Heisenberg ring of six spins with a staggered mode

With Pauli matrices X, Y, Z, and no cut-off on the quanta, whose energy is the unit,
H = h + a†a + gV(a + a†), g = 0.3,
h = 0.25(Z₁ + Z₂ + Z₃ + Z₄ + Z₅ + Z₆) + 0.5(X₁X₂ + Y₁Y₂ + Z₁Z₂ + X₁X₆ + Y₁Y₆ + Z₁Z₆ + X₂X₃ + Y₂Y₃ + Z₂Z₃ + X₃X₄ + Y₃Y₄ + Z₃Z₄ + X₄X₅ + Y₄Y₅ + Z₄Z₅ + X₅X₆ + Y₅Y₆ + Z₅Z₆),
V = Z₁ − Z₂ + Z₃ − Z₄ + Z₅ − Z₆.
Enclose the lowest energy E.

Bounds are rounded outwards (lower ones down, upper ones up). Gaps come from the printed numbers.

h has the lowest level −5.606. With |A|² = A†A, dropping |a + gV|² leaves h − 0.09V² ≥ −7.703, where
V² = 6 − 2(Z₁Z₂ − Z₁Z₃ + Z₁Z₄ − Z₁Z₅ + Z₁Z₆ + Z₂Z₃ − Z₂Z₄ + Z₂Z₅ − Z₂Z₆ + Z₃Z₄ − Z₃Z₅ + Z₃Z₆ + Z₄Z₅ − Z₄Z₆ + Z₅Z₆).
The bound ignores the commutators
C = [h, V] = 2i(X₁Y₂ − Y₁X₂ + X₁Y₆ − Y₁X₆ − X₂Y₃ + Y₂X₃ + X₃Y₄ − Y₃X₄ − X₄Y₅ + Y₄X₅ + X₅Y₆ − Y₅X₆),
D = [V, C] = −8(X₁X₂ + Y₁Y₂ + X₁X₆ + Y₁Y₆ + X₂X₃ + Y₂Y₃ + X₃X₄ + Y₃Y₄ + X₄X₅ + Y₄Y₅ + X₅X₆ + Y₅Y₆),
C†C = 48 − 8(Z₁Z₂ − X₁X₃ − Y₁Y₃ − X₁X₅ − Y₁Y₅ + Z₁Z₆ + Z₂Z₃ − X₂X₄ − Y₂Y₄ − X₂X₆ − Y₂Y₆ + Z₃Z₄ − X₃X₅ − Y₃Y₅ + Z₄Z₅ − X₄X₆ − Y₄Y₆ + Z₅Z₆) + 8(X₁Y₂X₃Y₄ − X₁Y₂Y₃X₄ − Y₁X₂X₃Y₄ + Y₁X₂Y₃X₄ − X₁X₂Y₃Y₆ + X₁Y₂X₃Y₆ + Y₁X₂Y₃X₆ − Y₁Y₂X₃X₆ − X₁Y₂X₄Y₅ + X₁Y₂Y₄X₅ + Y₁X₂X₄Y₅ − Y₁X₂Y₄X₅ + X₁Y₂X₅Y₆ − X₁Y₂Y₅X₆ − Y₁X₂X₅Y₆ + Y₁X₂Y₅X₆ + X₁X₃Y₄Y₆ − X₁Y₃X₄Y₆ − Y₁X₃Y₄X₆ + Y₁Y₃X₄X₆ − X₁X₄Y₅Y₆ + X₁Y₄X₅Y₆ + Y₁X₄Y₅X₆ − Y₁Y₄X₅X₆ + X₂Y₃X₄Y₅ − X₂Y₃Y₄X₅ − Y₂X₃X₄Y₅ + Y₂X₃Y₄X₅ − X₂Y₃X₅Y₆ + X₂Y₃Y₅X₆ + Y₂X₃X₅Y₆ − Y₂X₃Y₅X₆ + X₃Y₄X₅Y₆ − X₃Y₄Y₅X₆ − Y₃X₄X₅Y₆ + Y₃X₄Y₅X₆).

Eigenstates have ⟨[H, Va]⟩ = ⟨(C − V)a − gV²⟩ = 0. Adding cg times this and its adjoint turns the square into |a + g(1 − c)V − gcC|², and leaves h − g²[(1 + c²)V² − c(1 − c)D + c²C†C]. Its lowest level, a lower bound on E for any c, is at least −7.534 at c = 0.05, −7.428 at 0.1, −7.385 at 0.15, −7.406 at 0.2 and −7.723 at 0.25 (near the best of eleven values tried, 30 ms in all). For c = 0.15 the operator is
h − 0.092025V² + 0.011475D − 0.002025C†C.

The adiabatic bound works with the coordinate q = (a + a†)/2 instead. The zero-point energy of an oscillator of frequency κ gives a†a ≥ (1 − κ²)q² − (1 − κ)/2, and what is left can be minimized at each q. The lowest level of h + 0.6qV is concave in q, so it lies above its chords, and its slope is at most 3.6 in size. At q = 0, ±0.4, …, ±2.4 it is at least −5.606, −6.179, −7.242, −8.447, −9.722, −11.038, −12.382. With κ = 0.1 the worst piece is −4.458 − 3.29q + 0.99q² − 0.45, at q ≈ 1.662, so E ≥ −7.642. A finer and wider grid gives −7.639 at κ = 0.1, and a coherent state at q = 1.6 gives E ≤ −7.161.

Ritz gives −6.197 with 1 quantum, −6.555 with 2, −6.983 with 4, −7.1903 with 8 and −7.1987868 with 16. From below, E ≥ x if every 64×64 pivot Fₙ = h + n − x − (n + 1)g²VFₙ₊₁⁻¹V is positive, where a completed square shows Fₙ ≥ n/2 for large n. With that and Ritz at 29 quanta, E is in [−7.1987870, −7.1987869] (0.2 s). Relative to the shift from h's level (≈ 1.59) the gaps are 32% (square), 12% (commutator) and 28% (adiabatic).

uncertified means | h | V² | D | C†C
lowest level at c = 0 | −5.24 | 27.41 | 44.59 | 47.87
at c = 0.15 | −4.96 | 29.93 | 37.53 | 49.42
Ritz state, with ⟨a†a⟩ ≈ 2.5 | −4.57 | 31.04 | 30.12 | 92.90

As g varies, with the lower bounds on the left:
g | square | commutator (c) | adiabatic (κ) | E | coherent state
0.075 | −5.713 | −5.678 (0.2) | −5.683 (0.85) | [−5.651, −5.650] | −5.605
0.15 | −6.053 | −5.921 (0.2) | −5.949 (0.5) | [−5.811, −5.810] | −5.617
0.225 | −6.688 | −6.431 (0.2) | −6.554 (0.2) | [−6.227, −6.226] | −6.103
0.3 | −7.703 | −7.385 (0.15) | −7.639 (0.1) | [−7.199, −7.198] | −7.161
0.45 | −11.130 | −10.912 (0.1) | −11.291 (0.05) | [−10.810, −10.809] | −10.797
0.6 | −16.465 | −16.318 (0.05) | −16.771 (0) | [−16.276, −16.275] | −16.266